The Hartree–Fock weight in [NH₂CHCHCHCHNH₂]⁺, from energy moments

C₄H₈N₂⁺ is the planar all-trans zigzag NH₂–CH–CH–CH–CH–NH₂, numbered 1 to 6 in that order. Its chain bonds lie in the yz plane at ±30° to +y, with the even atoms towards +z, and all its angles are 120°. Its bonds, and their symmetric copies, are N1–C2 = 1.34, C2–C3 = 1.40, C3–C4 = 1.40, N–H = 1.01 and C–H = 1.09 Å. Ĥ is the Coulomb Hamiltonian of 7 π electrons (38 more are frozen) in 6 orbitals: π₁² π₂² π₃² π₄¹ of Hartree–Fock (ROHF) in cc-pVDZ, and the 2 virtual π combinations closest to the STO-3G space. Its rounded integrals define a finite-basis problem, not the continuum one. Energies are in mEh, with totals counted from E(ROHF) = −264.811 Eh. The spin-averaged Fock levels are π₁ −698 (24% each on N1 and N6), π₂ −674 (36% each on N1 and N6), π₃ −545 (31% each on C3 and C4), π₄ −279 (20% each on C3 and C4), π₅ 62 (34% each on C2 and C5) and π₆ 208 (29% each on C3 and C4). Percentages are uncertified weights of orbitals on atoms and, below, of vectors in excitations i → a of the ROHF determinant (only the largest are listed).

ψ is the lowest of 105 ²Bg states (in C₂h), with energy E₀. Bound w = |⟨Φ|ψ⟩|², for the ROHF determinant Φ, from its Lanczos coefficients a_k (diagonal) and b_k, which encode its energy moments, and a sharp floor under the second level. Bounds are rounded outwards. Widths are taken from the printed bounds; other table entries, intermediate steps and diagnostics use unrounded values.

As exceptions, (V/D)², the share of the variance and the share of the slack come from the printed numbers.

The second ²Bg level (74% π₂ → π₄), rounded down, is β = 199. A verified Cholesky factorization of Ĥ − β plus a rank-one term proves that only ψ lies below it (this step needs the whole matrix, and is not timed below). So w is Φ's whole weight below 199. These are the heaviest excitations in ψ, each with the norm V and mean energy D of its part of ĤΦ, and the first-order weight (V/D)² (all uncertified):
excitation | coupling V | energy D | (V/D)² | weight in ψ
π₃ π₄ → π₅ π₆ | 56 | 818 | 0.0047 | 0.0041
π₃ → π₅ | 46 | 489 | 0.0088 | 0.0041
π₁ π₂ → π₅ π₆ | 61 | 1550 | 0.0015 | 0.0033
π₃² → π₆² | 52 | 1026 | 0.0026 | 0.0029
π₁ π₂ → π₄ π₅ | 51 | 1023 | 0.0025 | 0.0028

Their V² make up 48% of the variance, b₁² = 173.25². With a₁ = 0, Cantelli's inequality gives w ≥ 199²/(199² + 173.25²) ≈ 0.568. Next, a₂ = 940.31, so the Ritz values are 470.155 ∓ √(470.155² + 173.25²) = −30.91 and 971.22. As E₀ is below the first, averaging (Ĥ − 971.22)² in Φ gives w ≤ (173.25² + 971.22²)/1002.13² ≈ 0.970 (Gauss). For the other side, the pivots of the Lanczos matrix minus β start from d₁ = −199, with d₂ = 940.31 − 199 + 173.25²/199 = 892.1. Closing the chain with a* = β + b₂²/d₂ = 199 + 282.02²/892.1 = 288.2 makes β an eigenvalue, with the levels −40.6, 199 and 1070.1 (Gauss–Radau) and the lowest eigenvector (1, −0.2344, 0.2011). No spectrum with these moments has less weight below β (Chebyshev–Markov–Stieltjes), so w ≥ 1/(1 + 0.2344² + 0.2011²) ≈ 0.912.

Repeating this for 9 steps (0.6 ms to find a_k and b_k), the lowest levels also enclose E₀ (Lehmann, Ritz). The last column uses the uncertified w = 0.95678:
k | a_k | b_k | d_k | a* | E₀ ≥ | E₀ ≤ | w ≥ | w ≤ | width/(1 − w)
1 | 0 | 173 | −199 | 48 | −150.9 | 0 | 0.568 | 1 | 10
2 | 940 | 282 | 892 | 288 | −40.7 | −30.9 | 0.912 | 0.970 | 1.3
3 | 1229 | 620 | 941 | 607 | −35.1 | −32.9 | 0.947 | 0.964 | 0.39
4 | 1426 | 719 | 818 | 830 | −34.22 | −33.56 | 0.9544 | 0.9606 | 0.14
5 | 1355 | 599 | 525 | 882 | −34.06 | −33.85 | 0.9560 | 0.9585 | 0.058
6 | 1574 | 808 | 692 | 1142 | −34.015 | −33.940 | 0.9565 | 0.9576 | 0.025
7 | 1853 | 761 | 711 | 1014 | −34.000 | −33.975 | 0.95670 | 0.95710 | 0.0093
8 | 1498 | 622 | 485 | 996 | −33.9959 | −33.9888 | 0.95675 | 0.95689 | 0.0032
9 | 1332 | 491 | 335 | 918 | −33.9952 | −33.9935 | 0.956770 | 0.956804 | 0.00079

At k = 3, 58% of the slack is in the lower bound, whose spectrum puts 0.022 at 199. The true second level has 0.0051, and the heaviest excited levels have 0.0051 at 199 (74% π₂ → π₄), 0.0048 at 819 (20% π₃ π₄ → π₅ π₆) and 0.0061 at 984 (41% π₁ π₂ → π₄ π₅), uncertified. Lowering β to 83 or 13 would leave w ≥ 0.914 or 0.744. Knowing E₀ = −33.99 would give Eckart's w ≥ 199/232.99 ≈ 0.854, and Gordon's w ≤ 1/(1 + (33.99/173.25)²) ≈ 0.963, and then [0.9505, 0.9593] at k = 2, [0.9555, 0.9578] at k = 3 and [0.95645, 0.95706] at k = 4.

Varying C2–C3, with new orbitals each time:
C2–C3 | b₁ | a₂ | b₂ | β | w ≥ (Cantelli) | w at k = 2 | w later | heaviest excitation
1.20 Å | 176 | 1044 | 287 | 191 | 0.539 | [0.920, 0.974] | [0.9616, 0.9645] at k = 5 | 0.51% π₃ → π₅
1.40 Å | 173 | 940 | 282 | 199 | 0.568 | [0.912, 0.970] | [0.9560, 0.9585] at k = 5 | 0.41% π₃ π₄ → π₅ π₆
1.50 Å | 173 | 902 | 282 | 200 | 0.571 | [0.907, 0.967] | [0.9526, 0.9550] at k = 5 | 0.47% π₃ π₄ → π₅ π₆
1.70 Å | 175 | 843 | 281 | 167 | 0.476 | [0.877, 0.962] | [0.9444, 0.9476] at k = 5 | 0.85% π₃² → π₆²

So w falls at each step from 1.20 Å to 1.70 Å.